Band minimum with Rashba spin–orbit coupling and a Zeeman term, in a centred rectangular lattice with plane group cm

A spin-½ particle in the infinite plane has H = p² + 0.8 p₁σy − 0.8 p₂σx + 0.1 σz + V, where p₁ and p₂ are the components of −i∇ along ∇x and across it (on the side of ∇y), and

V = −C₁ − 0.5 C₂ − 0.4 C₃
C₁ = cos x cos y
C₂ = cos x sin y
C₃ = sin 2y

The coordinates are the phases bᵢ·r of the conventional cell's reciprocal basis, so ∇² = ∂x² + 0.75∂y², with energies in units of ħ²b₁²/2m. Reciprocal vectors G = (h, j) have integer entries with h + j even, and |G|² = h² + 0.75j². Bound its least energy E₁ over all Bloch vectors. Γ is the point k = 0.

Bounds are rounded outwards (lower ones down, upper ones up), and squared distances are rounded up. Percentages come from the printed numbers.

Term by term V ≥ −(1×1 + 0.5×1 + 0.4×1) = −1.9, and subdividing the cell proves V ≥ v = −1.49. First bound E₀, the least energy of p² + V, whose eigenfunction is positive and so fully symmetric.

function | t = p² | mean square
f₁ = 1 | 0 | 1
f₂ = cos x cos y | 1.75 | 1/4
f₃ = cos x sin y | 1.75 | 1/4
f₄ = cos 2y | 3 | 1/2
f₅ = sin 2y | 3 | 1/2
f₆ = cos 2x | 4 | 1/2
f₇ = cos 2x cos 2y | 7 | 1/4
f₈ = cos 2x sin 2y | 7 | 1/4
f₉ = cos x sin 3y | 7.75 | 1/4

C₁f₁ = f₂
C₂f₁ = f₃
C₃f₁ = f₅
Vf₁ = −f₂ − 0.5 f₃ − 0.4 f₅
C₁f₂ = (1/4) f₁ + (1/4) f₄ + (1/4) f₆ + (1/4) f₇
C₂f₂ = (1/4) f₅ + (1/4) f₈
C₃f₂ = (1/2) f₃ + (1/2) f₉
Vf₂ = −0.25 f₁ − 0.2 f₃ − 0.25 f₄ − 0.125 f₅ − 0.25 f₆ − 0.25 f₇ − 0.125 f₈ − 0.2 f₉

Orthogonal to f₁ and f₂, p² + V ≥ t + v ≥ 1.75 − 1.49 = 0.26. So E = −0.345 is a lower bound if the Schur complement of p² + V − E on f₁ and f₂ is nonnegative. Each other function lowers that by at most the product of its couplings over t + v − E, which leaves [[a, b], [b, c]], with
a = 0.345 − 0.0625/0.605 − 0.08/1.855 ≥ 0.1985
c = 0.52375 − 0.01/0.605 − 0.0390625/1.855 − 0.03125/2.855 − (5/256)/5.855 − 0.01/6.605 ≥ 0.4703
|b| = |−0.25 − 0.025/0.605 − 0.025/1.855| ≤ 0.3048
As a > 0 and ac ≥ b², E₀ ≥ −0.345. From above, f₁ + u f₂ has energy (−0.5 u + 0.4375 u²)/(1 + 0.25 u²), and u = 0.53 gives E₀ ≤ −0.132. More functions give −0.2287 ≤ E₀ ≤ −0.2286.

Without V the least energy is min [p² − √(0.64 p² + 0.01)] = −0.175625, so E₁ ≥ −1.666. Multiplying the minimizing spinor plane wave by that eigenfunction gives E₁ ≤ E₀ − 0.175625 ≤ −0.404. Completing squares, H = (p₁ + 0.4σy)² + (p₂ − 0.4σx)² − 0.32 + 0.1σz + V. A gauge field, even a matrix one, can't bring the kinetic energy below that of the spinor's modulus, so this diamagnetic inequality gives E₁ ≥ E₀ − 0.32 − 0.1 ≥ −0.649. Or give a share s of p² to the spin terms and the rest to V, and add the two parts' least energies. These rows include the best of s = 0.1, 0.2, …, 0.9:

s | spin part ≥ | lattice part ≥ | E₁ ≥
0.3 | −0.539 | −0.326 | −0.865
0.5 | −0.328 | −0.439 | −0.767
0.7 | −0.240 | −0.626 | −0.866

V's symmetries, with the spin turned to match and time reversed for each reflection, leave 1/2 of the zone, a quadrilateral with corners (7/8, 0), (1/8, 1), (−1/8, 1) and (−7/8, 0). Keep 82 spinor waves, and use H ≥ p² − 0.8 |p| − 1.59 on the rest, with |p| ≥ |G| − max |k|, in a Schur complement at energy 0.8, to get a lower matrix. Cut the domain into cells, and let μ be the lower matrix's least eigenvalue at k, which is at most the lowest band there. For any point c, μ − |k − c|² is concave in k, so its least value at the corners bounds the whole cell. With rounded entries, eight triangles give E₁ ≥ −0.611:

corners | μ there | c | squared distance to c | least difference
(−7/16, 0), (−1/2, 1/2), (−7/8, 0) | −0.466, −0.438, −0.415 | (−0.6, 0.19) | 0.054, 0.083, 0.103 | −0.521
(0, 0), (−1/2, 1/2), (−7/16, 0) | −0.422, −0.438, −0.466 | (−0.27, 0.25) | 0.120, 0.100, 0.075 | −0.542
(0, 0), (−1/8, 1), (−1/2, 1/2) | −0.422, −0.407, −0.438 | (−0.09, 0.49) | 0.189, 0.197, 0.169 | −0.611
(3/8, 1/2), (−1/8, 1), (0, 0) | −0.446, −0.407, −0.422 | (−0.03, 0.5) | 0.165, 0.197, 0.189 | −0.611
(3/8, 1/2), (1/8, 1), (−1/8, 1) | −0.446, −0.415, −0.407 | (0.15, 0.73) | 0.091, 0.056, 0.131 | −0.538
(1/2, 1/2), (1/8, 1), (3/8, 1/2) | −0.438, −0.415, −0.446 | (0.33, 0.73) | 0.069, 0.097, 0.042 | −0.512
(7/8, 0), (3/8, 1/2), (0, 0) | −0.407, −0.446, −0.422 | (0.43, 0.04) | 0.200, 0.162, 0.187 | −0.609
(7/8, 0), (1/2, 1/2), (3/8, 1/2) | −0.407, −0.438, −0.446 | (0.6, 0.27) | 0.131, 0.050, 0.091 | −0.538

Ritz's value at about (−0.435, 0), found by the bisection below, gives E₁ ≤ −0.465576. The slack is the distance to the best upper bound, as a share of E₀ − E₁ ≈ 0.237. Now bisect the worst cell repeatedly, each half keeping its parent's bound if that is better. Here the corner values and distances aren't rounded.

method | E₁ ≥ | slack | time
diamagnetic | −0.649 | 77% | –
sharing, s = 0.5 | −0.767 | 127% | –
two triangles | −1.177 | 300% | 12 ms
eight triangles | −0.607 | 60% | 68 ms
30 triangles | −0.500 | 15% | 0.2 s
120 triangles | −0.46626 | 0.29% | 1.1 s
500 triangles | −0.465577 | 0.00042% | 3.9 s

So −0.465577 ≤ E₁ ≤ −0.465576. At Γ the band is at least −0.422, so the minimum isn't there. The spin terms gain between 1.34 and 1.35 times what they do without V. At other couplings:

spin–orbit terms times | E₀ − E₁ | without V | a near-best k
0.5 | [0.119, 0.120] | 0.100 | (0, 0)
1 | [0.236, 0.237] | 0.176 | (−0.43, 0)
1.5 | [0.524, 0.525] | 0.367 | (−0.79, 0)